Sums of squares for the gap of an anisotropic spin-½ ladder with an exact ground state

On an infinite chain with the rung singlet |s⟩ and the rung triplets |+⟩, |0⟩, |−⟩, Ω has amplitudes ⋯A(s₁)A(s₂)⋯, where
A(s) = [[4,0], [0,4]]
A(+) = [[0,18], [0,0]]
A(0) = [[4,0], [0,−4]]
A(−) = [[0,0], [−1,0]]
In H = Σhᵢ, each h = P₁ + 2P₂ + P₃ + P₄ + 3P₅ acts on 2 adjacent sites. The P's project on the spans of these orthogonal vectors (squared norms in brackets):
P₁: φ₁ = |++⟩ (1)
P₂: φ₂ = |−−⟩ (1)
P₃: φ₃ = |ss⟩ − |00⟩ (2); φ₄ = |s0⟩ − |0s⟩ (2); φ₅ = 9|ss⟩ + 16|+−⟩ + 9|00⟩ + 16|−+⟩ (674); φ₆ = 9|s0⟩ + 16|+−⟩ + 9|0s⟩ − 16|−+⟩ (674)
P₄: φ₇ = |s+⟩ − |+s⟩ (2); φ₈ = |+0⟩ + |0+⟩ (2); φ₉ = |s+⟩ + |+s⟩ + |+0⟩ − |0+⟩ (4)
P₅: φ₁₀ = |s−⟩ + |0−⟩ (2); φ₁₁ = |−s⟩ − |−0⟩ (2); φ₁₂ = |s−⟩ − |0−⟩ − |−s⟩ − |−0⟩ (4)
Bound the bulk gap Δ.

All bounds are rounded outwards (lower ones down, upper ones up). The percentage width comes from the printed bounds, as does the percentage after “at least”, which is rounded down.

The entries of A(s₁)A(s₂) give the 2-site states that occur in Ω:
(1,1): 16|ss⟩ + 16|s0⟩ − 18|+−⟩ + 16|0s⟩ + 16|00⟩
(1,2): 72|s+⟩ + 72|+s⟩ − 72|+0⟩ + 72|0+⟩
(2,1): −4|s−⟩ + 4|0−⟩ − 4|−s⟩ − 4|−0⟩
(2,2): 16|ss⟩ − 16|s0⟩ − 16|0s⟩ + 16|00⟩ − 18|−+⟩
They span 4 of 16 dimensions. Products of length 1 span all 2×2 matrices and 2 sites have exactly 4 zero-energy states. So on any longer stretch those differ only by their end indices, and Ω is the infinite chain's only one.

The transfer map E(X) = ΣA(s)XA(s)ᵀ is [[32,324], [1,32]] on X₁₁,X₂₂ and 0 on X₁₂ (likewise transposed). From x²(x − 14)(x − 50) = 0 its top eigenvalue is λ = 50, with left eigenvector L = diag(1, 18) and right R = diag(18, 1). The next in modulus is 14, so the correlation length is 0.786.

Upper bound. Superpose, with phases zˣ = e^(ikx), the states in which site x has B in place of A, where B(s) = e₁₁, B(+) = 4e₁₂, B(0) = e₁₁, B(−) = 0 in matrix units eᵢⱼ. A term of H feels only the copies with B under it, and each φ with N ≠ 0 contributes:
φ | N = ⟨φ|BA + zAB⟩ | weight × tr(N†LNR)/‖φ‖²
φ₅ | (8+72z)e₁₁ − 64ze₂₂ | 84096/337 + (10368/337) cos k
φ₆ | (8+72z)e₁₁ + 64ze₂₂ | 84096/337 + (10368/337) cos k
φ₇ | (2+16z)e₁₂ | 130 + 32 cos k
φ₈ | (2+16z)e₁₂ | 130 + 32 cos k
φ₁₂ | 2ze₂₁ | 972
The sum 583376/337 + (42304/337) cos k, over λ²tr(LR) = 90000, is the energy per site: 869/42125 at k = 0. Less their component 3/25 along Ω, copies 0,1,2,3 sites apart overlap by 0.0145, 3/625, 21/15625, 0.000376, and the Fourier sum of all overlaps is the squared norm per site, 313/11250. So Δ ≤ 0.742. The single mode Σₓe^(ikx)(Oₓ − ⟨O⟩)Ω with O = Sᶻ and k = π/3 gives 1.14. Optimizing B on 1, 2, 3, 4 sites (12, 48, 192, 768 parameters, 4 s) gives Δ ≤ 0.740, 0.7069, 0.7027, 0.7021 at k = 0.

A short certificate, checked exactly, is M = {h₁,h₂} + ΣᵢΣ_P aᵢ(P) g(P) Pᵢ ≥ 0, where h = Σg(P) P:
P | g | a₁, a₂ | g − Σa
P₁ | 1 | 0.2, 0.32 | 0.48
P₂ | 2 | 0.8, 0.72 | 0.48
P₃, P₄ | 1 | 0.25, 0.27 | 0.48
P₅ | 3 | 1.2, 1.32 | 0.48
The anticommutators have total weight 1 at distance 1, as in H², and farther terms commute and have products ≥ 0. So the translates of M add up to at most H² − 0.48H, and Δ ≥ 0.48.

Lower bounds. Let εₘ be the least nonzero level of m consecutive terms with open ends. Terms more than 1 apart commute, so their products are ≥ 0, and ‖h‖ ≤ 3. Squaring the block and adding its translates, as Knabe did, then gives Δ ≥ (mεₘ − 3)/(m − 1), which no length below makes positive. Gosset and Mozgunov's weights j(m + 1 − j) on the terms give (25/21)(ε₄ − 3/5) at m = 4. More flexibly, a semidefinite program makes Σᵢⱼhᵢhⱼ/(m − |i − j|) − γΣhᵢ/m + Y⊗1 − 1⊗Y ≥ 0 on the block, where Y acts on the excited states of m − 1 terms, within each class of strings that they connect. Over all translates Y cancels and only distant products are missing, so H² ≥ γH and Δ ≥ γ.
m | largest matrix | εₘ ≥ | Gosset–Mozgunov | unknowns in Y | γ | seconds
2 | 20 | 0.7403 | none | 24 | 0.589 | 0.06
3 | 70 | 0.6706 | none | 425 | 0.679 | 0.3
4 | 252 | 0.6555 | 0.0660 | 6312 | 0.6982 | 47

What mattered at m = 3. Each version of that inequality is limited by a worst block state (uncertified), whose products at distance 0, 1, … add up to about the best γ, in units of its energy. With Y = 0 it has 28.5, 43.0, 28.5% of its energy on successive terms, whereas Y forces equal shares.
version | % of its energy in the leading parts of h | products by distance | γ
Y = 0 | P₃: 48, P₄: 47, P₅: 5 | 1.101, −0.642, 0.012 | 0.471
no products beyond distance 1 | P₃: 68, P₅: 24, P₄: 8 | 1.482, −0.876 | 0.606
full | P₃: 55, P₅: 33, P₄: 12 | 1.656, −1.024, 0.048 | 0.679
The best trial state puts ≈0, ≈0, 45, 14, 41% of its energy in P₁, P₂, P₃, P₄, P₅.

So 0.6982 ≤ Δ ≤ 0.7021, a width of 0.56% of the upper bound. The level ε₄ ≤ 0.6556, with 21, 29, 29, 21% of its energy on successive terms, lies at least 6.1% below Δ: the ends put it inside the bulk gap. A ring of 7 sites has gap 0.699 (uncertified).